One hole at infinite repulsion on a graph of seven sites and eight bonds

Six electrons, at most one to a site, move with the hopping T for each spin, whose one-particle matrix is also called T. For this Hamiltonian H, enclose the lowest eigenvalue E₀, and compare it with the fully polarized states, for
  (a) T = −(c₁†c₂ + c₂†c₃ + 2c₂†c₄ + c₃†c₅ + 2c₄†c₅ + 2c₄†c₆ + c₄†c₇ + 2c₅†c₇ + h.c.)
  (b) T = −(c₁†c₂ + c₂†c₃ + c₂†c₄ + c₃†c₅ + 3c₄†c₅ + c₄†c₆ + 3c₄†c₇ + 3c₅†c₇ + h.c.)
  (c) T = −(c₁†c₂ + c₂†c₃ + c₂†c₄ + c₃†c₅ + 2c₄†c₅ + c₄†c₆ + c₄†c₇ + 2c₅†c₇ + h.c.)

Bounds are rounded outwards (lower ones down, upper ones up). Percentages come from the rounded numbers as printed.

(a) Split a state by the hole's site. Each hop maps one part unitarily onto another, so by Cauchy–Schwarz the energy is at least that of one particle whose amplitudes are the parts' norms, with every hopping negative (Nagaoka). For a positive vector, the least ratio of image to vector bounds that matrix from below. The negative hoppings map (4, 14, 8, 24, 20, 11, 15) to (−14, −60, −34, −105, −86, −48, −64), so E₀ ≥ −35/8 = −4.375.

Among polarized electrons the hole moves with −T. For the hole's amplitudes x in a polarized state, xᵀ(4 − T)x = (x₄ + 2x₆)² + (1/4)(4x₁ + x₂)² + (1/4)(x₂ + 4x₃ + x₅)² + (1/4)(x₄ + 2x₅ + 4x₇)² + (1/44)(8x₂ + 11x₄ + 6x₅)² + (1/3740)(−59x₂ + 85x₅)² + (379/340)x₂², so no polarized state lies below −4.

Pair the electrons instead, in singlets (i,j) = (c†ᵢ↑c†ⱼ↓ + c†ⱼ↑c†ᵢ↓)/√2, and add up one pairing for each site of the hole:
hole | singlets | amplitude a
1 | (2,3)(4,6)(5,7) | 1
2 | (1,3)(4,6)(5,7) | 3
3 | (1,5)(2,6)(4,7) | 1
4 | (1,3)(2,6)(5,7) | 6
5 | (1,3)(2,6)(4,7) | 5
6 | (1,3)(2,4)(5,7) | 3
7 | (1,3)(2,6)(4,5) | 4
A hop moves one end of a singlet, and each loop of 2k sites by which two pairings differ gives their overlap a factor (−½)ᵏ⁻¹. The hops have the overlaps 1 on 1–2, 2–4, 3–5, 4–5, 4–6, 4–7, 5–7; 1/4 on 2–3. So ⟨H⟩ = −2Σ |Tᵢⱼ|·overlap·aᵢaⱼ/Σ aᵢ² = −2(3 + 3/4 + 36 + 5 + 60 + 36 + 24 + 40)/97 = −819/194 ≤ −4.2216, and no ground state is fully polarized.

Hence −4.375 ≤ E₀ ≤ −4.2216, a gap of 3.6% of the trial energy's depth below the spectrum's mean (at 0). Numerically (uncertified) E₀ ≈ −4.2856, so the lower bound has 58% of the slack.

(b) The negative hoppings map (1, 5, 5, 25, 25, 4, 24) to (−5, −31, −30, −156, −152, −25, −150), so E₀ ≥ −25/4 = −6.25.

For the hole's amplitudes x in a polarized state, xᵀ(4 − T)x = (1/4)(4x₁ + x₂)² + (1/4)(x₄ + 4x₆)² + (1/4)(x₂ + 4x₃ + x₅)² + (1/4)(3x₄ + 3x₅ + 4x₇)² + (1/24)(4x₂ + 6x₄ + 3x₅)² + (1/8)(−2x₂ + 3x₅)² + (7/3)x₂², so no polarized state lies below −4.

Pair the electrons instead:
hole | singlets | amplitude a
1 | (2,4)(3,6)(5,7) | 0
2 | (1,4)(3,6)(5,7) | 1
3 | (1,2)(4,7)(5,6) | 1
4 | (1,2)(3,6)(5,7) | 6
5 | (1,2)(3,6)(4,7) | 6
6 | (1,2)(3,4)(5,7) | 1
7 | (1,2)(3,6)(4,5) | 6
The hops have the overlaps 1 on 1–2, 2–4, 3–5, 4–5, 4–6, 4–7, 5–7; 1/4 on 2–3. So ⟨H⟩ = −2(1/4 + 6 + 6 + 108 + 6 + 108 + 108)/111 = −37/6 ≤ −6.1666, and no ground state is fully polarized.

Hence −6.25 ≤ E₀ ≤ −6.1666, a gap of 1.4% of the trial energy's depth below the spectrum's mean (at 0). Numerically E₀ ≈ −6.1779, so the lower bound has 86% of the slack.

(c) The negative hoppings map (3, 9, 9, 21, 23, 6, 18) to (−9, −33, −32, −79, −87, −21, −67), so E₀ ≥ −87/23 ≥ −3.7827.

For the hole's amplitudes x in a polarized state, xᵀ(3 − T)x = (1/3)(3x₁ + x₂)² + (1/3)(x₄ + 3x₆)² + (1/3)(x₂ + 3x₃ + x₅)² + (1/3)(x₄ + 2x₅ + 3x₇)² + (1/12)(−x₂ + 4x₄ + 4x₅)² + (1/9)(4x₂ + 3x₄)² + (17/36)x₂², so no polarized state lies below −3.

Pair the electrons instead:
hole | singlets | amplitude a
1 | (2,6)(3,4)(5,7) | 0
2 | (1,6)(3,4)(5,7) | 1
3 | (1,6)(2,5)(4,7) | 1
4 | (1,6)(2,3)(5,7) | 4
5 | (1,6)(2,3)(4,7) | 4
6 | (1,4)(2,3)(5,7) | 1
7 | (1,6)(2,3)(4,5) | 3
The hops have the overlaps 1 on 1–2, 2–4, 3–5, 4–5, 4–6, 4–7, 5–7; −1/2 on 2–3. So ⟨H⟩ = −2(−1/2 + 4 + 4 + 32 + 4 + 12 + 24)/44 = −159/44 ≤ −3.6136, and no ground state is fully polarized.

Hence −3.7827 ≤ E₀ ≤ −3.6136, a gap of 4.7% of the trial energy's depth below the spectrum's mean (at 0). Numerically E₀ ≈ −3.7104, so the upper bound has 57% of the slack.